The best order of 6 unequal parallel dipoles in a quartic well

6 classical particles move on the x axis: 2 of kind A (moment q = 1, trap energy 0.25x⁴), 2 of kind B (moment q = 6, trap energy 1.5x⁴) and 2 of kind C (moment q = 9, trap energy 2.25x⁴). A pair at distance r adds qq′/r³. Find the order in the ground state, and enclose its energy E₀.

Bounds, including the cost of other orders, are rounded outwards (lower ones down, upper ones up), and the closest rival's energy down and its slack up. Percentages come from the printed bounds.

In a fixed order each pair energy is convex in x′ − x, so it lies above its tangent at trial positions, a constant force 3qq′/r⁴. The particles then decouple. With G the net force on one from the others, minimizing qx⁴/4 − Gx gives E ≥ E_trial − Σ [qx⁴/4 − Gx + ¾(G⁴/q)^(1/3)] for that whole order. Take ABCCBA at −2.897, −1.956, −0.696, 0.696, 1.956, 2.897. For each later particle, a row gives the distance, the pair energy and the force on that particle.
A₁ | 0.941, 7.2008, 22.957 | 2.201, 0.8441, 1.15 | 3.593, 0.194, 0.162 | 4.853, 0.0525, 0.032 | 5.794, 0.0051, 0.003
B₂ | 1.26, 26.9949, 64.274 | 2.652, 2.8952, 3.275 | 3.912, 0.6013, 0.461 | 4.853, 0.0525, 0.032
C₃ | 1.392, 30.0308, 64.722 | 2.652, 2.8952, 3.275 | 3.593, 0.194, 0.162
C₄ | 1.26, 26.9949, 64.274 | 2.201, 0.8441, 1.15
B₅ | 0.941, 7.2008, 22.957
particle | G | qx³ | slack
A₁ | −24.304 | −24.313 | 1.75×10⁻⁶
B₂ | −45.085 | −44.901 | 0.000245
C₃ | −2.735 | −3.034 | 0.00350
C₄ | 2.735 | 3.034 | 0.00350
B₅ | 45.085 | 44.901 | 0.000245
A₆ | 24.304 | 24.313 | 1.75×10⁻⁶
The rows' pair energies sum to 8.2965 + 30.5439 + 33.12 + 27.839 + 7.2008, and the trap adds 80.1873. The minimum for ABCCBA is therefore in [187.1800, 187.1876].

trial for ABCCBA | lower | upper | gap/E₀
equal spacing 1.2 from −3, matched to the equilibrium | 105 | 200 | 51%
equilibrium rounded to 0.1 | 181.8 | 187.9 | 3.3%
equilibrium rounded to 0.01 | 186.88 | 187.20 | 0.17%
equilibrium rounded to 0.001 | 187.1800 | 187.1876 | 0.0041%

The closest rival, ABCBCA, taken at −2.91, −1.98, −0.73, 0.53, 1.78, 2.84, has the unbalanced forces −0.803, 0.717, 0.49, −0.757, 1.199, −0.685, so it can't go below its energy less its slack, 188.157 − 0.119 = 188.038. Certifying all 48 orders (up to reflection) at their equilibria, in interval arithmetic, took 0.07 s. The table has the lowest 14 and the highest two.
rank | order | spacings | E, at least
1 | ABCCBA | 0.94, 1.26, 1.39, 1.26, 0.94 | 187.1874
2 | ABCBCA | 0.94, 1.25, 1.26, 1.25, 1.05 | 188.151
3 | ABBCCA | 0.94, 1.14, 1.26, 1.37, 1.05 | 188.88
4 | ACBBCA | 1.05, 1.24, 1.13, 1.24, 1.05 | 189.74
5 | AACBCB | 0.60, 0.93, 1.25, 1.25, 1.26 | 192.90
6 | AACCBB | 0.60, 0.93, 1.37, 1.25, 1.15 | 193.77
7 | AABCCB | 0.59, 0.83, 1.25, 1.38, 1.27 | 193.98
8 | ABCACB | 0.93, 1.24, 0.88, 0.88, 1.26 | 195.36
9 | ABCCAB | 0.93, 1.25, 1.37, 0.86, 0.79 | 196.94
10 | AACBBC | 0.60, 0.92, 1.23, 1.13, 1.24 | 197.14
11 | ABACCB | 0.93, 0.78, 0.86, 1.37, 1.26 | 197.42
12 | AABCBC | 0.59, 0.82, 1.23, 1.25, 1.25 | 197.61
13 | ACACBB | 1.04, 0.87, 0.87, 1.23, 1.14 | 197.91
14 | AABBCC | 0.59, 0.82, 1.12, 1.25, 1.36 | 198.11
47 | CAABBC | 0.80, 0.48, 0.72, 1.08, 1.20 | 223.03
48 | CBAABC | 1.18, 0.72, 0.47, 0.72, 1.18 | 224.46
The first equilibrium's energy is at most 187.1875. So 187.1874 ≤ E₀ ≤ 187.1875, and the ground state is ABCCBA. Any inequivalent order costs at least 0.96 more, about 0.51% of E₀.